Staging in an intercalation compound, with V₂, V₃, V₄ and μ

Each gallery of an infinite layered host is empty or full, n = 0 or 1, and full galleries must be at least 2 apart. The energy is the sum over i of w = V₂nᵢ₋₂nᵢ + V₃nᵢ₋₃nᵢ + V₄nᵢ₋₄nᵢ − μnᵢ. Bound the least energy per gallery, E₀, over all sequences, for (V₂, V₃, V₄, μ) = (6, 5, 2, 11), (3, 6, 3, 5), (6, 5, 1, 5) and (2, 4, 1, 6).

A sequence is a walk v → v′ on 8 states, the last four symbols, and w(x) is the cost of appending x, with × if that is forbidden. For any function u, u(v′) − u(v) telescopes, so E₀ ≥ min [w + u(v′) − u(v)] over all steps. Any cycle's mean cost is an upper bound, and the best u reaches the minimum mean cycle.

For (6, 5, 2, 11), no step is cheaper than appending 1 to 0000, so E₀ ≥ −11. Let fₖ(v) = min [w + fₖ₋₁(v′)], with f₀ = 0, be the least cost of k steps from v.

v | w(0) | w(1) | f₁ | f₂ | f₃ | f₄ | f₅
0000 | 0 | −11 | −11 | −11 | −16 | −17 | −20
0001 | 0 | × | 0 | −5 | −6 | −9 | −11
0010 | 0 | −5 | −5 | −6 | −9 | −11 | −14
0100 | 0 | −6 | −6 | −9 | −11 | −14 | −16
0101 | 0 | × | 0 | −3 | −6 | −9 | −11
1000 | 0 | −9 | −9 | −11 | −14 | −16 | −18
1001 | 0 | × | 0 | −5 | −6 | −9 | −11
1010 | 0 | −3 | −3 | −6 | −9 | −11 | −14

Cutting the walk into free pieces of k steps gives E₀ ≥ min fₖ/k = −11, −11/2, −16/3, −17/4, −4. Karp's algorithm finds the cycle (000101), which gives E₀ ≤ −7/3, leaving gaps of 371%, 136%, 129%, 82%, 71%. Gaps are relative to the full range of the energy per gallery, from the minimum to the maximum mean cycle, 7/3. Take u = min [fₖ + (7/3)k] over k = 0 to 5. Then no excess Δ = w + u(v′) − u(v) + 7/3 is negative:

v | u | Δ(0) | Δ(1)
0000 | −9 | 7/3 | 0
0001 | −1/3 | 0 | ×
0010 | −8/3 | 1/3 | 0
0100 | −14/3 | 0 | 2/3
0101 | 0 | 0 | ×
1000 | −7 | 1/3 | 0
1001 | −1/3 | 0 | ×
1010 | −7/3 | 0 | 5/3

Δ vanishes along 0101 → 1010 → 0100 → 1000 → 0001 → 0010 → 0101, which repeats (000101), with spacings 4 and 2, so E₀ = (V₂ + V₄ − 2μ)/6 = −7/3. No other cycle ties. A cheapest fault, …(000101) 0000101 (000101)…, pays 1/3 on 1000 → 0000. Now vary μ alone. As E₀ is concave, certificates at the crossings and limits (not shown) prove the whole table.

a ground state | E₀ | range
(0) | 0 | μ ≤ 0
(00001) | −μ/5 | 0 ≤ μ ≤ 10
(000101) | (4 − μ)/3 | 10 ≤ μ ≤ 13
(00101) | (11 − 2μ)/5 | 13 ≤ μ ≤ 18
(01) | (8 − μ)/2 | μ ≥ 18

For (3, 6, 3, 5), no step is cheaper than appending 1 to 0000, so E₀ ≥ −5.

v | w(0) | w(1) | f₁ | f₂ | f₃ | f₄
0000 | 0 | −5 | −5 | −5 | −7 | −7
0001 | 0 | × | 0 | −2 | −2 | −2
0010 | 0 | −2 | −2 | −2 | −2 | −5
0100 | 0 | 1 | 0 | −2 | −5 | −5
0101 | 0 | × | 0 | 0 | 0 | −2
1000 | 0 | −2 | −2 | −5 | −5 | −7
1001 | 0 | × | 0 | −2 | −2 | −2
1010 | 0 | 1 | 0 | 0 | −2 | −5

So E₀ ≥ min fₖ/k = −5, −5/2, −7/3, −7/4. Karp's algorithm finds the cycle (00001), which gives E₀ ≤ −1, leaving gaps of 267%, 100%, 89%, 50%. Gaps are relative to the full range, 3/2. Take u = min [fₖ + k] over k = 0 to 4. Then no excess Δ = w + u(v′) − u(v) + 1 is negative:

v | u | Δ(0) | Δ(1)
0000 | −4 | 1 | 0
0001 | 0 | 0 | ×
0010 | −1 | 0 | 0
0100 | −2 | 0 | 4
0101 | 0 | 0 | ×
1000 | −3 | 0 | 2
1001 | 0 | 0 | ×
1010 | −1 | 0 | 3

Δ vanishes along 0001 → 0010 → 0100 → 1000 → 0000 → 0001, which repeats (00001), which is stage 5, so E₀ = −μ/5 = −1. Other cycles, such as (0000101), have no excess either. In all, 8 steps on 7 states lie on such cycles. The largest eigenvalue of their adjacency matrix is the root 1.1237 of x⁵ + x⁴ − x² − x − 1, whose logarithm, 0.117, is the residual entropy per gallery. Now vary μ alone.

a ground state | E₀ | range
(0) | 0 | μ ≤ 0
(00001) | −μ/5 | 0 ≤ μ ≤ 5
(0000101) | (3 − 2μ)/7 | 5 ≤ μ ≤ 12
(01) | (6 − μ)/2 | μ ≥ 12

For (6, 5, 1, 5), no step is cheaper than appending 1 to 0000, so E₀ ≥ −5.

v | w(0) | w(1) | f₁ | f₂ | f₃ | f₄
0000 | 0 | −5 | −5 | −5 | −5 | −5
0001 | 0 | × | 0 | 0 | 0 | −4
0010 | 0 | 1 | 0 | 0 | −4 | −5
0100 | 0 | 0 | 0 | −4 | −5 | −5
0101 | 0 | × | 0 | 0 | 0 | −4
1000 | 0 | −4 | −4 | −5 | −5 | −5
1001 | 0 | × | 0 | 0 | 0 | −4
1010 | 0 | 2 | 0 | 0 | −4 | −5

So E₀ ≥ min fₖ/k = −5, −5/2, −5/3, −5/4. Karp's algorithm finds the cycle (0001), which gives E₀ ≤ −1, leaving gaps of 200%, 75%, 33%, 13%. Gaps are relative to the full range, 2. Take u = min [fₖ + k] over k = 0 to 4. Then no excess Δ = w + u(v′) − u(v) + 1 is negative:

v | u | Δ(0) | Δ(1)
0000 | −4 | 1 | 0
0001 | 0 | 0 | ×
0010 | −1 | 0 | 3
0100 | −2 | 0 | 3
0101 | 0 | 0 | ×
1000 | −3 | 0 | 0
1001 | 0 | 0 | ×
1010 | −1 | 0 | 4

Δ vanishes along 0001 → 0010 → 0100 → 1000 → 0001, which repeats (0001), which is stage 4, so E₀ = (V₄ − μ)/4 = −1. Other cycles, such as (00001), have no excess either. In all, 6 steps on 5 states lie on such cycles. The largest eigenvalue of their adjacency matrix is the root 1.1673 of x⁵ − x − 1, whose logarithm, 0.155, is the residual entropy per gallery. Now vary μ alone.

a ground state | E₀ | range
(0) | 0 | μ ≤ 0
(00001) | −μ/5 | 0 ≤ μ ≤ 5
(0001) | (1 − μ)/4 | 5 ≤ μ ≤ 11
(000101) | (7 − 2μ)/6 | 11 ≤ μ ≤ 14
(01) | (7 − μ)/2 | μ ≥ 14

For (2, 4, 1, 6), no step is cheaper than appending 1 to 0000, so E₀ ≥ −6.

v | w(0) | w(1) | f₁ | f₂ | f₃ | f₄
0000 | 0 | −6 | −6 | −6 | −10 | −10
0001 | 0 | × | 0 | −4 | −4 | −7
0010 | 0 | −4 | −4 | −4 | −7 | −7
0100 | 0 | −2 | −2 | −5 | −6 | −9
0101 | 0 | × | 0 | −3 | −3 | −6
1000 | 0 | −5 | −5 | −6 | −9 | −10
1001 | 0 | × | 0 | −4 | −4 | −7
1010 | 0 | −3 | −3 | −3 | −6 | −6

So E₀ ≥ min fₖ/k = −6, −3, −10/3, −5/2. Karp's algorithm finds the cycle (01), which gives E₀ ≤ −3/2, leaving gaps of 300%, 100%, 122%, 67%. Gaps are relative to the full range, 3/2. Take u = min [fₖ + (3/2)k] over k = 0 to 4. Then no excess Δ = w + u(v′) − u(v) + 3/2 is negative:

v | u | Δ(0) | Δ(1)
0000 | −11/2 | 3/2 | 0
0001 | −1 | 0 | ×
0010 | −5/2 | 1 | 0
0100 | −3 | 0 | 3/2
0101 | 0 | 0 | ×
1000 | −9/2 | 1/2 | 0
1001 | −1 | 0 | ×
1010 | −3/2 | 0 | 0

Δ vanishes along 0101 → 1010 → 0101, which repeats (01), which is stage 2, so E₀ = (V₂ + V₄ − μ)/2 = −3/2. Other cycles, such as (000101), have no excess either. In all, 7 steps on 6 states lie on such cycles. The largest eigenvalue of their adjacency matrix is the root 1.2106 of x⁶ − x⁴ − 1, whose logarithm, 0.191, is the residual entropy per gallery. Now vary μ alone.

a ground state | E₀ | range
(0) | 0 | μ ≤ 0
(00001) | −μ/5 | 0 ≤ μ ≤ 10/3
(0000101) | (2 − 2μ)/7 | 10/3 ≤ μ ≤ 9/2
(000101) | (3 − 2μ)/6 | 9/2 ≤ μ ≤ 6
(01) | (3 − μ)/2 | μ ≥ 6